Temple's bound for H₈⁷⁺ as a piece of the face-centred cubic lattice

Nuclei 1–8, each of charge 1, are fixed at (0,3,1), (1,0,1), (1,1,0), (1,2,1), (2,0,0), (2,2,0), (3,1,0) and (3,2,1), in units of 3/√2. An electron in ℝ³, at distances r₁, …, r₈ from them, has H = −½Δ − 1/r₁ − … − 1/r₈ in atomic units. We enclose its ground energy E from a trial function's mean ⟨H⟩ and variance σ².

Bounds are rounded outwards (lower ones down, upper ones up), and gaps come from the printed numbers. Each basis's ⟨H⟩ and Eckart's numerator are rounded up, and ρ and Eckart's denominator down.

The point group Cs makes the sites within {2,8}, {3,6} and {5,7} equivalent. The distances, which the sums use unrounded, are
site | to 1 | to 2 | to 3 | to 4 | to 5 | to 6 | to 7 | to 8 | others' charge/distance, summed | ⟨H⟩ in its 1s orbital
1 | 0 | 6.71 | 5.20 | 3 | 7.94 | 5.20 | 7.94 | 6.71 | 1.27 | −1.76
2 | 6.71 | 0 | 3 | 4.24 | 3 | 5.20 | 5.20 | 6 | 1.60 | −2.10
3 | 5.20 | 3 | 0 | 3 | 3 | 3 | 4.24 | 5.20 | 1.95 | −2.44
4 | 3 | 4.24 | 3 | 0 | 5.20 | 3 | 5.20 | 4.24 | 1.86 | −2.35
5 | 7.94 | 3 | 3 | 5.20 | 0 | 4.24 | 3 | 5.20 | 1.75 | −2.24

The ground state has no node, so the group leaves it unchanged, and all trial functions below are invariant too. If ρ is at most the next level of that symmetry, then ⟨(H−E)(H−ρ)⟩ ≥ 0, so E ≥ ⟨H⟩ − σ²/(ρ − ⟨H⟩) once ⟨H⟩ < ρ. Birman–Schwinger with N Sturmian shells on each of the 8 sites and a bounded tail certifies these floors under the first three such levels:
N | lowest | second | third | time
2 | −5.56 | −5.56 | −5.56 | 60 ms
4 | −3.06 | −2.97 | −2.93 | 0.1 s
6 | −2.72 | −2.49 | −2.36 | 0.2 s
8 | −2.67 | −2.40 | −2.25 | 1.0 s
9 | −2.660 | −2.382 | −2.230 | 2.2 s
So take ρ = −2.39.

As a first trial function u, add up
2e^(−0.6rᵢ²) for i = 2,8;
e^(−0.08rᵢ²) + 10e^(−0.6rᵢ²) for i = 3,6;
e^(−0.08r₄²) + 6e^(−0.6r₄²);
3e^(−0.6rᵢ²) for i = 5,7.
With T = −½Δ and V = T − H, normalized u has ⟨T⟩ = 0.347, ⟨V⟩ = 2.857, ‖Tu‖² = 0.438, 2⟨Tu,Vu⟩ = 2.601 and ⟨V²⟩ = 8.874. So ⟨H⟩ is in [−2.511, −2.510] and σ² = ‖Hu‖² − ⟨H⟩² ≈ 0.438 − 2.601 + 8.874 − 6.302, from unrounded integrals, is at most 0.410, which gives E ≥ −2.511 − 0.410/0.12 ≥ −5.93.

Now give each site Gaussians with exponents 0.015×2.5ʲ, j = 0–31 for s, 1–10 for p, 1–6 for d and 2–4 for f, and keep their combinations of that symmetry; the interval integrals take 48 s. Temple uses the Ritz vector, and Lehmann's bound is Temple's maximized over the basis, which grows in j or in angular momentum, whichever gives the smaller σ². The split is the percentage of σ² within 0.15 of a site, from 0.15 to 1.5, and beyond 1.5 (uncertified).
basis | size | ⟨H⟩ | σ² ≤ | split | Temple | Lehmann | its gap/(−E)
s, j≤3 | 20 | −2.526 | 0.318 | 30/50/20 | −4.87 | −4.78 | 85%
sp, j≤3 | 59 | −2.587 | 0.229 | 37/53/10 | −3.75 | −3.65 | 40%
sp, j≤6 | 113 | −2.642 | 0.183 | 85/13/2 | −3.37 | −3.22 | 22%
sp, j≤10 | 185 | −2.645 | 0.0425 | 89/4/7 | −2.82 | −2.80 | 5.9%
sp, j≤15 | 210 | −2.6450 | 0.00878 | 47/18/35 | −2.680 | −2.677 | 1.2%
spd, j≤15 | 336 | −2.6472 | 0.00431 | 93/4/3 | −2.664 | −2.664 | 0.63%
spd, j≤20 | 361 | −2.64720 | 0.000704 | 61/22/17 | −2.6500 | −2.6496 | 0.091%
spd, j≤25 | 386 | −2.647200 | 0.000354 | 22/44/34 | −2.64858 | −2.64819 | 0.037%
spdf, j≤25 | 473 | −2.647241 | 9.46×10⁻⁵ | 50/26/24 | −2.64761 | −2.64755 | 0.012%
spdf, j≤31 | 503 | −2.647241 | 5.62×10⁻⁵ | 16/43/41 | −2.64746 | −2.64740 | 0.0060%
In the last row Temple's bound is 5.62×10⁻⁵/0.257 ≈ 0.00022 under ⟨H⟩, and beats the Sturmian floor −2.660.

Raising the top exponent from 13970 to 1.4×10⁶ divides σ² by 6.1 and lifts Temple's bound by 0.014, while the unrounded ⟨H⟩ moves by 1×10⁻⁸. A missing cusp costs variance in proportion to (charge × ψ)² at the site. The best ψ has |ψ| = 0.0088 at {1}, |ψ| = 0.065 at {2,8}, |ψ| = 0.31 at {3,6}, |ψ| = 0.18 at {4} and |ψ| = 0.12 at {5,7}, which, counting every site, predicts shares of <1%, 3%, 73%, 12% and 11%; within 0.15 of the sites, the row spd, j≤15 has <1%, 3%, 73%, 13% and 11%.

Leaving out some of the 503 functions moves the two unrounded bounds as follows:
left out | ⟨H⟩ rises by | Lehmann falls by
j>10 | 9.9×10⁻⁶ | 0.13
exponents up to 0.0375 | 7.1×10⁻⁷ | 1.3×10⁻⁵
p | 0.0025 | 0.031
d | 0.00053 | 0.0056
f | 4.1×10⁻⁵ | 0.00064
those on {1} | 1.7×10⁻⁵ | 0.00018
those on {2,8} | 0.0015 | 0.0091
those on {3,6} | 0.036 | 0.27
those on {4} | 0.0052 | 0.0079
those on {5,7} | 0.0048 | 0.0065

The second level's floor from N = 4, −2.97, is under E itself and can't serve as ρ. With ρ = −2.49 from N = 6, Temple's last gap would be 0.00036 in place of 0.00022. Lehmann's method with two levels under ρ = −2.23 gives E ≥ −2.64734. Its floor for the second level of this symmetry, with the second Ritz value, puts that level in [−2.35953, −2.35926], which is [0.28771, 0.28808] above E. By Eckart's inequality, at most (⟨H⟩ − E)/(ρ − E) ≤ 9.9×10⁻⁵/0.257 ≤ 0.00039 of the last Ritz vector's squared norm lies outside the true state. Altogether −2.64734 ≤ E ≤ −2.647241.